Interpolating in the repulsion: masses 1, 1 and ∞ and charges −1, −1 and 0.95

In the 3D continuum (ħ = 1), three particles with masses 1, 1 and ∞ and charges −1, −1 and 0.95 have
H = p₁²/2 + p₂²/2 + 1/r₁₂ − 0.95/r₁₃ − 0.95/r₂₃.
E is the bottom of the spectrum, with particle 3 fixed, with no exchange symmetry imposed.

Final and intermediate bounds are rounded outwards (lower ones down, upper ones up), with their coefficients rounded in the safe direction. Gaps come from the printed bounds.

1. Bazley's bound. Without 1/r₁₂ the ground state is exp(−0.95r₁₃ − 0.95r₂₃), at −0.45125 − 0.45125 = −0.9025, and the next level is 0.3384375 higher. That alone gives E ≥ −0.9025. The bare ground state has ⟨r₁₂⟩ = 35/(16·0.95) = 175/76, so by Cauchy–Schwarz 1/r₁₂ is at least 1/(175/76) times its projector. That lifts this one state and leaves the next level where it is.
E ≥ −0.9025 + min(1/(175/76), 0.3384375) = −361/640 ≥ −0.5641. Let E(c) be the energy with c/r₁₂ as the repulsion. The same value −361/640 already bounds E(0.780), since 0.3384375·(175/76) ≤ 0.780, so the rest of the repulsion has gone unused.

2. A coupling at which nothing binds. Below the threshold, the deeper atom's energy, E(c) would be an eigenvalue (HVZ theorem), with an eigenfunction ψ. Following Lieb, take the inner product of its equation with r₁₃ψ. The p₁² term is positive by Hardy's inequality, particle 2's atom minus E(c) is positive, and particle 1's attraction gives minus its coupling. Adding the same for r₂₃ψ, c⟨(r₁₃ + r₂₃)/r₁₂⟩ is less than the sum of the attractive couplings, and it is at least c by the triangle inequality. At c = 0.95 + 0.95 = 1.9 no eigenvalue can lie below the threshold, so E(1.9) = −0.45125.

3. Chords. E(c) is an infimum of linear functions, so it lies above its chords. More is true: after the best dilation a state has √(−⟨H⟩) = (net attraction)/(2√(kinetic energy)), which is linear in c, so their supremum √(−E) is convex and lies below its chords.
On the chord from c = 0 to 1.9, E = E(1) gives the far end the weight 1/1.9 = 10/19:
E ≥ −(9/19)·0.9025 − (10/19)·0.45125 = −0.665,
E ≥ −((9/19)·√0.9025 + (10/19)·√0.45125)² ≥ −0.6457.
On the chord from c = 0.780 to 1.9, E = E(1) gives the far end the weight (1 − 0.780)/(1.9 − 0.780) = 11/56:
E ≥ −(45/56)·(361/640) − (11/56)·0.45125 ≥ −0.5420,
E ≥ −((45/56)·√(361/640) + (11/56)·√0.45125)² ≥ −0.5410.

4. A trial state. Any state's mean energy bounds E from above. Put r₁₂ = x + y, r₁₃ = x + z, r₂₃ = y + z, with volume r₁₂r₁₃r₂₃ dx dy dz. For the weight exp(−αx − βy − γz), let Π = αβγ. In units of 1/Π³, the overlap (the integral of 1) is 2(α + β + γ)(αβ + αγ + βγ) − 4Π, and the integral of 1/r₁₂ is 2α²β² + (α + β + γ)Π. By parts, ψ = e^(−F) has ⟨p²⟩ = ⟨∇²F⟩/2. Between two exponentials with exponents a, b and a′, b′ at a particle, its p² gives (a + b)(a′ + b′) − (ab′ + a′b)(1 − cos θ), with θ the angle there, and the integral of 1 − cos θ₁ is 4α²(β + γ). Take ψ = φ + χ, with φ = exp(r₁₂ − 7r₁₃ − 3r₂₃) and χ = exp(r₁₂ − 3r₁₃ − 7r₂₃).
φ² has (α, β, γ) = (12, 4, 20), Π = 960 and overlap 2·36·368 − 4·960 = 22656. 1/r₁₂ gives 2·48² + 34560 = 39168, 1/r₁₃ gives 2·240² + 34560 = 149760 and 1/r₂₃ gives 2·80² + 34560 = 47360.
Then p₁² gives −39168 + 7·149760 = 1009152 and p₂² gives −39168 + 3·47360 = 102912. The kinetic energy is (1/2)·1009152 + (1/2)·102912 = 556032 and the net attraction is −39168 + 0.95·149760 + 0.95·47360 = 148096.
φχ has (α, β, γ) = (8, 8, 20), Π = 1280 and overlap 2·36·384 − 4·1280 = 22528. 1/r₁₂ gives 2·64² + 46080 = 54272, 1/r₁₃ gives 2·160² + 46080 = 97280 and 1/r₂₃ gives 2·160² + 46080 = 97280. The three 1 − cos θ give 7168, 7168 and 25600.
Then p₁² gives 12·22528 + 10·7168 = 342016 and p₂² gives 12·22528 + 10·7168 = 342016. The kinetic energy is (1/2)·342016 + (1/2)·342016 = 342016 and the net attraction is −54272 + 0.95·97280 + 0.95·97280 = 130560.
χ² mirrors φ², so φχ counts with the relative weight (3/4)³ = 27/64. The sums are about 32160 for the norm, 700320 for the kinetic energy and 203176 for the attraction.
Multiplying the exponents by λ gives ⟨H⟩ ≤ 21.777λ² − 6.3176λ. At λ ≈ 0.1451, E ≤ −6.3176²/(4·21.777) ≤ −0.4581.

Result: −0.5410 ≤ E ≤ −0.4581. Relative to the threshold's magnitude, 0.45125, the gaps are 98.5% (no repulsion), 23.5% (Bazley), 45.9% (chord from 0), 41.6% (its square-root form), 18.6% (chord from 0.780) and 18.4% (square-root chord from 0.780). A large basis gives −0.4621 (uncertified), 0.0789 above the lower bound and 0.004 below the upper. The last particle's binding energy is between 0.00685 and 0.0898.